Anticommuting sets for a compass model on a graph of six sites and seven bonds

Each site has a spin ½ with Pauli matrices X, Y, Z, and a string is a product of these. Enclose the lowest eigenvalue E₀ of
  (a) H = Z₁Z₂ + 4Y₁Y₃ + 4X₂X₃ + Z₃Z₄ + X₃X₅ + 4Z₃Z₆ + Y₅Y₆
  (b) H = −2X₁X₂ − Y₁Y₃ − Z₂Z₃ − 2X₃X₄ − Z₃Z₅ − Y₃Y₆ − 2X₅X₆
  (c) H = Z₁Z₂ + X₁X₃ + X₂X₃ + Y₃Y₄ + Z₃Z₅ + Z₃Z₆ + X₅X₆

Bounds are rounded outwards (lower ones down, upper ones up). Percentages come from the rounded numbers as printed.

(a) Giving each term its own lowest eigenvalue, E₀ ≥ −16. These terms anticommute:
  Z₁Z₂ with Y₁Y₃, X₂X₃
  Y₁Y₃ with X₂X₃, Z₃Z₄, X₃X₅, Z₃Z₆
  X₂X₃ with Z₃Z₄, Z₃Z₆
  Z₃Z₄ with X₃X₅
  X₃X₅ with Z₃Z₆, Y₅Y₆
  Z₃Z₆ with Y₅Y₆
A sum Σ aP of mutually anticommuting strings squares to Σ a², so it is at least −√(Σ a²). Splitting the terms into such groups,
  4X₂X₃ + 4Y₁Y₃ + 4Z₃Z₆ ≥ −√(16 + 16 + 16) = −4√3
  X₃X₅ + Y₅Y₆ ≥ −√(1 + 1) = −√2
  Z₁Z₂ + Z₃Z₄ ≥ −2 (term by term)
and E₀ ≥ −2 − √2 − 4√3 ≥ −10.3425.

Putting a = ⟨P⟩ gives Σ⟨P⟩² ≤ 1 on any such set. These inequalities can be added with weights, even where the sets overlap. The weighted sets
  3 × {Z₁Z₂, Y₁Y₃, X₂X₃}
  3 × {Y₁Y₃, X₂X₃, Z₃Z₄}
  9 × {Y₁Y₃, X₂X₃, Z₃Z₆}
  4 × {X₃X₅, Z₃Z₆, Y₅Y₆}
add up to 3⟨Z₁Z₂⟩² + 15⟨Y₁Y₃⟩² + 15⟨X₂X₃⟩² + 3⟨Z₃Z₄⟩² + 4⟨X₃X₅⟩² + 13⟨Z₃Z₆⟩² + 4⟨Y₅Y₆⟩² ≤ 19. By Cauchy–Schwarz, with each squared coupling divided by its coefficient in that sum,
  ⟨H⟩² ≤ 19·(1/3 + 16/15 + 16/15 + 1/3 + 1/4 + 16/13 + 1/4) = 11191/130,
so E₀ ≥ −9.2782.

For an upper bound, take these blocks side by side (unnormalized, with Z = 1 on ↑):
  |↑↑⟩ − |↓↑⟩ + 3|↓↓⟩ on sites 1 and 3, with ⟨Z₁⟩ = −9/11, ⟨X₃⟩ = ⟨Y₁Y₃⟩ = −6/11, ⟨Z₃⟩ = −7/11
  3|↑⟩ + 2|↓⟩ on site 2, with ⟨X₂⟩ = 12/13, ⟨Z₂⟩ = 5/13
  |↑⟩ on site 4, with ⟨Z₄⟩ = 1
  6|↑↑⟩ − |↑↓⟩ + 6|↓↑⟩ + |↓↓⟩ on sites 5 and 6, with ⟨X₅⟩ = ⟨Z₆⟩ = 35/37, ⟨Y₅Y₆⟩ = −12/37
A term's mean is the product of its parts' means in the blocks. This gives ⟨H⟩ = (−9/11)·(5/13) + 4·(−6/11) + 4·(12/13)·(−6/11) − 7/11 + (−6/11)·(35/37) + 4·(−7/11)·(35/37) − 12/37 = −4038/481 ≤ −8.3950.

Hence −9.2782 ≤ E₀ ≤ −8.3950, a gap of 11% of the trial energy's depth below the spectrum's mean (at 0). Numerically (uncertified) E₀ ≈ −8.7395, so the lower bound has 61% of the slack.

(b) Term by term, E₀ ≥ −10. These terms anticommute:
  X₁X₂ with Y₁Y₃, Z₂Z₃
  Y₁Y₃ with Z₂Z₃, X₃X₄, Z₃Z₅
  Z₂Z₃ with X₃X₄, Y₃Y₆
  X₃X₄ with Z₃Z₅, Y₃Y₆
  Z₃Z₅ with Y₃Y₆, X₅X₆
  Y₃Y₆ with X₅X₆
Grouping the terms,
  −Z₂Z₃ − Y₁Y₃ − 2X₃X₄ ≥ −√(1 + 1 + 4) = −√6
  −Z₃Z₅ − 2X₅X₆ − Y₃Y₆ ≥ −√(1 + 4 + 1) = −√6
  −2X₁X₂ ≥ −2
and E₀ ≥ −2 − 2√6 ≥ −6.8990.

The weighted sets
  2 × {X₁X₂, Y₁Y₃, Z₂Z₃}
  1 × {Y₁Y₃, X₃X₄, Z₃Z₅}
  1 × {Z₂Z₃, X₃X₄, Y₃Y₆}
  2 × {Z₃Z₅, Y₃Y₆, X₅X₆}
add up to 2⟨X₁X₂⟩² + 3⟨Y₁Y₃⟩² + 3⟨Z₂Z₃⟩² + 2⟨X₃X₄⟩² + 3⟨Z₃Z₅⟩² + 3⟨Y₃Y₆⟩² + 2⟨X₅X₆⟩² ≤ 6. By Cauchy–Schwarz,
  ⟨H⟩² ≤ 6·(4/2 + 1/3 + 1/3 + 4/2 + 1/3 + 1/3 + 4/2) = 44,
so E₀ ≥ −2√11 ≥ −6.6333.

For an upper bound, start from the uniform mixture with X₁X₂ = X₃X₄ = X₅X₆ = 1. With c = cos θ and s = sin θ, U = exp(iθG/2) has U†PU = cP + i·sPG if P anticommutes with G. Apply U in turn for
  G = Y₃X₄Z₅, c₁ = 24/25, s₁ = 7/25
  G = X₁Y₂Z₃, c₂ = 24/25, s₂ = 7/25
  G = Y₃X₅Z₆, c₃ = 40/41, s₃ = −9/41
  G = Z₁X₂Y₃, c₄ = 40/41, s₄ = −9/41
Only products of the fixed strings have nonzero means in the starting state, so ⟨X₁X₂⟩ = c₂c₄ = 192/205, ⟨Y₁Y₃⟩ = −c₂s₄ = 216/1025, ⟨Z₂Z₃⟩ = s₂c₃ = 56/205, ⟨X₃X₄⟩ = c₁c₂c₃c₄ = 36864/42025, ⟨Z₃Z₅⟩ = s₁c₄ = 56/205, ⟨Y₃Y₆⟩ = −c₁s₃ = 216/1025, ⟨X₅X₆⟩ = c₁c₃ = 192/205. This gives ⟨H⟩ = −2·(192/205) − 216/1025 − 56/205 − 2·(36864/42025) − 56/205 − 216/1025 − 2·(192/205) ≤ −6.4685.

Hence −6.6333 ≤ E₀ ≤ −6.4685, a gap of 2.5% of the trial energy's depth below the spectrum's mean (at 0). Numerically E₀ ≈ −6.4983, so the lower bound has 82% of the slack.

(c) Term by term, E₀ ≥ −7. These terms anticommute:
  Z₁Z₂ with X₁X₃, X₂X₃
  X₁X₃ with Y₃Y₄, Z₃Z₅, Z₃Z₆
  X₂X₃ with Y₃Y₄, Z₃Z₅, Z₃Z₆
  Y₃Y₄ with Z₃Z₅, Z₃Z₆
  Z₃Z₅ with X₅X₆
  Z₃Z₆ with X₅X₆
Grouping the terms,
  Z₁Z₂ + X₁X₃ ≥ −√(1 + 1) = −√2
  X₂X₃ + Y₃Y₄ + Z₃Z₅ ≥ −√(1 + 1 + 1) = −√3
  X₅X₆ + Z₃Z₆ ≥ −√(1 + 1) = −√2
and E₀ ≥ −2√2 − √3 ≥ −4.5605.

The weighted sets
  3 × {Z₁Z₂, X₂X₃}
  1 × {X₂X₃, Y₃Y₄, Z₃Z₅}
  3 × {Z₃Z₅, X₅X₆}
  4 × {X₁X₃, Y₃Y₄, Z₃Z₆}
add up to 3⟨Z₁Z₂⟩² + 4⟨X₁X₃⟩² + 4⟨X₂X₃⟩² + 5⟨Y₃Y₄⟩² + 4⟨Z₃Z₅⟩² + 4⟨Z₃Z₆⟩² + 3⟨X₅X₆⟩² ≤ 11. By Cauchy–Schwarz,
  ⟨H⟩² ≤ 11·(1/3 + 1/4 + 1/4 + 1/5 + 1/4 + 1/4 + 1/3) = 308/15,
so E₀ ≥ −4.5314.

For an upper bound, take these blocks side by side:
  |↑↑⟩ + 2|↑↓⟩ + 2|↓↑⟩ + |↓↓⟩ on sites 1 and 2, with ⟨X₁⟩ = ⟨X₂⟩ = 4/5, ⟨Z₁Z₂⟩ = −3/5
  (3 − 2i)|↑↑↑⟩ + (−6 + 4i)|↑↓↓⟩ − 7|↓↑↑⟩ + 4|↓↓↓⟩ on sites 3, 5 and 6, with ⟨X₃⟩ = −9/13, ⟨Y₃⟩ = −6/13, ⟨Z₃Z₅⟩ = ⟨Z₃Z₆⟩ = −36/65, ⟨X₅X₆⟩ = −54/65
  |↑⟩ + i|↓⟩ on site 4, with ⟨Y₄⟩ = 1
This gives ⟨H⟩ = −3/5 + (4/5)·(−9/13) + (4/5)·(−9/13) − 6/13 − 36/65 − 36/65 − 54/65 = −267/65 ≤ −4.1076.

Hence −4.5314 ≤ E₀ ≤ −4.1076, a gap of 10% of the trial energy's depth below the spectrum's mean (at 0). Numerically E₀ ≈ −4.4641, so the upper bound has 84% of the slack.